Quantum Max Cut on a graph with 7 vertices and 18 edges

On 7 qubits, hᵢⱼ = (1 − SWAPᵢⱼ)/2 projects on a singlet. Bound the top eigenvalue λ of Σ hᵢⱼ over the 18 edges 1–2, 1–3, 1–4, 1–5, 2–3, 2–4, 2–5, 2–6, 3–4, 3–5, 3–6, 3–7, 4–5, 4–6, 4–7, 5–6, 5–7, 6–7.

Bounds are rounded outwards (lower ones down, upper ones up). Percentages come from the printed bounds, and the share of λ that the matching achieves is rounded down.

Any state's score bounds λ from below. A maximum cut, {1,2,6,7} | {3,4,5}, misses 1–2, 2–6, 3–4, 3–5, 4–5, 6–7, and scores 12/2 as a product state. Singlets on the matching 1–5, 2–6, 3–7 leave 1/4 on the other edges, and score 3 + 15/4 = 6.75.

From above, a star of d edges has Σh ≤ (d+1)/2, so the positive parts of 2⟨h⟩ − 1 form a fractional matching. Its dual, yᵢ + yⱼ ≥ 1 with y = 1/2 on every vertex, gives λ ≤ (18 + 3.5)/2 = 10.75.

Squares of Hermitian operators are nonnegative, and expand by h² = h and {hᵢⱼ, hᵢₖ} = (hᵢⱼ + hᵢₖ − hⱼₖ)/2. Images are under the 12 symmetries generated by (4 5), (3 4) and (1 7)(2 6).
  (9 − 4(h₁₂ + h₁₃ + h₁₄ + h₁₅))² = 81 − 32(h₁₂ + h₁₃ + h₁₄ + h₁₅) − 8(h₂₃ + h₂₄ + h₂₅ + h₃₄ + h₃₅ + h₄₅), weight 3, 2 images
  (5 − 2(h₁₂ + h₂₃ + h₂₄ + h₂₅) − 3h₂₆)² = 25 − 7(h₁₂ + h₂₃ + h₂₄ + h₂₅) − 9h₂₆ − 2(h₁₃ + h₁₄ + h₁₅ + h₃₄ + h₃₅ + h₄₅) − 3(h₁₆ + h₃₆ + h₄₆ + h₅₆), weight 9, 2 images
  (7 − 3(h₁₃ + h₂₃ + h₃₄ + h₃₅ + h₃₆ + h₃₇))² ≤ 49 − 10.5(h₁₃ + h₂₃ + h₃₄ + h₃₅ + h₃₆ + h₃₇) − 4.5(h₁₂ + h₁₄ + h₁₅ + h₂₄ + h₂₅ + h₂₆ + h₄₅ + h₄₆ + h₄₇ + h₅₆ + h₅₇ + h₆₇) (non-edges dropped), weight 8, 3 images
The weighted sum is ≥ 0, with constant 2×3×81 + 2×9×25 + 3×8×49 = 2112. Dropping non-edges, each coefficient of −h should reach 270:
  1–2, 6–7: 3×32 + 9×7 + 3×8×4.5 = 267, short by 3 each
  1–3, 1–4, 1–5, 3–7, 4–7, 5–7: 3×32 + 9×2 + 8×10.5 + 2×8×4.5 = 270
  2–3, 2–4, 2–5, 3–6, 4–6, 5–6: 3×8 + 9×7 + 9×3 + 8×10.5 + 2×8×4.5 = 270
  2–6: 2×9×9 + 3×8×4.5 = 270
  3–4, 3–5, 4–5: 2×3×8 + 2×9×2 + 2×8×10.5 + 8×4.5 = 288
Since h ≤ 1, λ ≤ (2112 + 6)/270 < 7.8445.

Diagonalization certifies 7.49999 ≤ λ ≤ 7.50001. Measured from the lower end, the stars are 43% off and these squares 4.6%. At level k of a hierarchy, a semidefinite program finds the best sum of squares of degree-k polynomials in Paulis or swaps:
  Pauli level 1 (7 moments): λ ≤ 9.0625, 21% off
  swap level 1 (26 moments): λ ≤ 7.6448, 1.9% off
  Pauli level 2 (26 moments): λ ≤ 7.6283, 1.7% off
  swap level 2 (41 moments, 0.2 s): λ ≤ 7.50001, <0.001% off

Uncertified ⟨h⟩ at swap level 1 (in brackets, the top eigenstate), for one edge of each symmetry class: 0.28 (0.00) on 1–2, 0.60 (0.62) on 1–3, 0.43 (0.62) on 2–3, 0.55 (0.00) on 2–6, 0.10 (0.00) on 3–4. The relaxation puts 7.836 on the 21 pairs within {1…7}, where a total spin ≥ 1/2 allows (7 − 1)(7 + 3)/8 = 7.5. That constraint alone gives 7.50001, closing over 99% of the gap.

Total spin 7/2 scores 0. For each lower total spin S, the top eigenvalue, and its bound from swap level 1 with ⟨hS²⟩ = S(S+1)⟨h⟩ imposed:
  S = 5/2, irrep [6,1], dimension 7 − 1 = 6: 3.5; bound 3.501
  S = 3/2, irrep [5,2], dimension 21 − 7 = 14: 6; bound 6.001
  S = 1/2, irrep [4,3], dimension 35 − 21 = 14: 7.5; bound 7.501
Only S = 1/2 has a bound reaching λ.

By the printed squares alone, the matching achieves 6.75/7.8445 ≥ 86.0% of λ.